Moment hierarchy for a Kitaev-type model in a field on the martini lattice, K = (1, 1), h = 0.4

Spins 1/2 with Pauli matrices σ = (X, Y, Z) sit on the infinite martini lattice (a honeycomb lattice with every other site replaced by a triangle). Its 2D cell has four sites (A1 to A3, B), and B(−1,0) is B shifted by (−1,0) cells. Each cell's six bonds form two symmetry classes:
class 1, K₁ = 1: x-bond A1–A3; y-bond A1–A2; z-bond A2–A3 (making triangles)
class 2, K₂ = 1: x-bond A2–B; y-bond A3–B(−1,0); z-bond A1–B(0,−1) (making three-arm stars)
H = Σ K σᵞᵢσᵞⱼ − h Σ (Xᵢ + Yᵢ + Zᵢ) counts each bond once, with h = 0.4. Here γ is the bond's own axis. Bound the ground-state energy per site, e.

Bounds and proved ranges are rounded outwards (lower ends down, upper ends up), and the levels in the term-by-term sum down. Gaps and percentages come from the printed numbers.

Let k₁, k₂ be the means of ⟨σᵞσᵞ⟩ over each class and m(A), m(B) those of ⟨X + Y + Z⟩ over each letter's sites. Then e = 0.75 k₁ + 0.75 k₂ − 0.3 m(A) − 0.1 m(B). A symmetry that permutes the bonds' axes permutes X, Y and Z with them, by a rotation that includes time reversal if the permutation is odd. One bond is diagonal in Bell states, with levels −1, −1, 1, 1. X + Y + Z is ±√3. Term by term, e ≥ −(3/2) × 1 − 0.6929 = −2.1929.

Any state bounds e from above. These repeat a unit along the given cell vectors, perhaps with commuting or disjoint gates on top, so that interval arithmetic can evaluate them on the infinite lattice.
optimized unit | repeated by | e ≤
four unentangled spins | (1,0) (0,1) | −0.62 + 10⁻⁶
four spins with 6 commuting gates exp(−iθSᶻSᶻ), one a bond, in local axes | (1,0) (0,1) | −0.7954
one 12-site cluster | (1,1) (1,−2) | −0.8386
one 12-site cluster joined by three 4-site gates | (1,1) (1,−2) | −0.8598

The matrix ⟨P†Q⟩ over any list of operators is positive semidefinite in every state. A ground state averaged over symmetries keeps its energy, so entries can be equated under translations and 6 point operations. Optimizing over the remaining entries, or moments, is a semidefinite program, whose dual certificate is verified in interval arithmetic. Lists are centred on A1 and B, with 1 included, and reach is the sum of an operator's sites' distances from the centre, in bonds. For example, with A1, A3, A2, B(0,−1) as sites 0 to 3, the matrix's real part includes
P \ Q | X₀ | X₁ | iY₀ | iY₀Z₃ | iZ₀Y₂
X₀ | 1 | k₁ | −⟨Z₀⟩ | −k₂ | k₁
X₁ | k₁ | 1 | 0 | 0 | 0
iY₀ | −⟨Z₀⟩ | 0 | 1 | (1/3)m(B) | 0
iY₀Z₃ | −k₂ | 0 | (1/3)m(B) | 1 | 0
iZ₀Y₂ | k₁ | 0 | 0 | 0 | 1

rung | operators added (how many at each centre) | moments | e ≥ | relative gap to −0.8598 | uncertified k₁, k₂, m(A), m(B) | seconds
1 | X, Y, Z to reach 1 (12+12); H's own bond strings to reach 1 (3+3) | 43 | −0.9769 | 14% | −0.50, −0.50, 0.55, 0.55 | <0.1
2 | X, Y, Z to reach 2 (24+30); H's own bond strings to reach 2 (4+3) | 127 | −0.9769 | 14% | −0.50, −0.50, 0.55, 0.55 | <0.1
3 | other Pauli strings on bonds to reach 2 (32+24) | 360 | −0.9429 | 9.7% | −0.51, −0.52, 0.43, 0.43 | 0.3
4 | products of spins two steps apart to reach 3 (72+81) | 1201 | −0.9322 | 8.4% | −0.48, −0.52, 0.45, 0.45 | 3
5 | X, Y, Z to reach 3 (48+48); H's own bond strings to reach 6 (18+18); three-spin products to reach 2 (81+81) | 4181 | −0.9056 | 5.3% | −0.47, −0.48, 0.45, 0.53 | 34
Three-spin products live on connected triples.

Starting from rung 4's −0.9322, each group of operators is either dropped or extended by one shell, and the extensions' gains were used to choose rung 5:
operators | e ≥ if dropped | next reach (how many) | moments | e ≥ if extended
X, Y, Z | −0.9465 | 3 (48+48) | 2020 | −0.9289
H's own bond strings | −0.9341 | 3 (8+9) | 1338 | −0.9308
other Pauli strings on bonds | −0.9747 | 3 (64+72) | 2521 | −0.9198
products of spins two steps apart | −0.9429 | not run | – | –
three-spin products | absent | 2 (81+81) | 1327 | −0.9243
Dropping other Pauli strings on bonds costs most, 0.0425 or 59% of that rung's gap. Of the extensions that were run, that of other Pauli strings on bonds gains most, 0.0124 or 17% of that rung's gap.

Rung 5 raises the −2.1929 found by hand to −0.9056, with a separate certificate that isn't printed. So −0.9056 ≤ e ≤ −0.8598, which is 0.2398 to 0.2856 below the unentangled state's −0.62. Diagonalizing 16 sites with periods (2,−2) (1,1) gives an uncertified −0.8712. Minimizing and maximizing a mean under rung 4 and e ≤ −0.8598 bounds it too.
symmetry-averaged mean | rung 5, uncertified | best trial state | proved range
k₁ | −0.473 | −0.506 | −0.577 to −0.229
k₂ | −0.484 | −0.367 | −0.578 to −0.224
m(A) | 0.447 | 0.282 | not run
m(B) | 0.532 | 1.209 | −1.392 to 1.548

At other values of h, rung 4 and a state with commuting gates, its repeating unit and angles chosen afresh for each row, give these bounds, beside the rung's uncertified means:
h | e ≥ | e ≤ | relative gap | k₁ | k₂ | m(A) | m(B)
0 | −0.8433 | −0.7204 | 17% | −0.55 | −0.58 | 0.00 | 0.00
0.2 | −0.8645 | −0.7381 | 17% | −0.52 | −0.57 | 0.26 | 0.11
0.6 | −1.0423 | −0.9149 | 14% | −0.44 | −0.44 | 0.61 | 0.72
0.8 | −1.1913 | −1.1034 | 8.0% | −0.37 | −0.29 | 0.82 | 1.04
1.2 | −1.7076 | −1.6750 | 1.9% | 0.08 | 0.12 | 1.54 | 1.57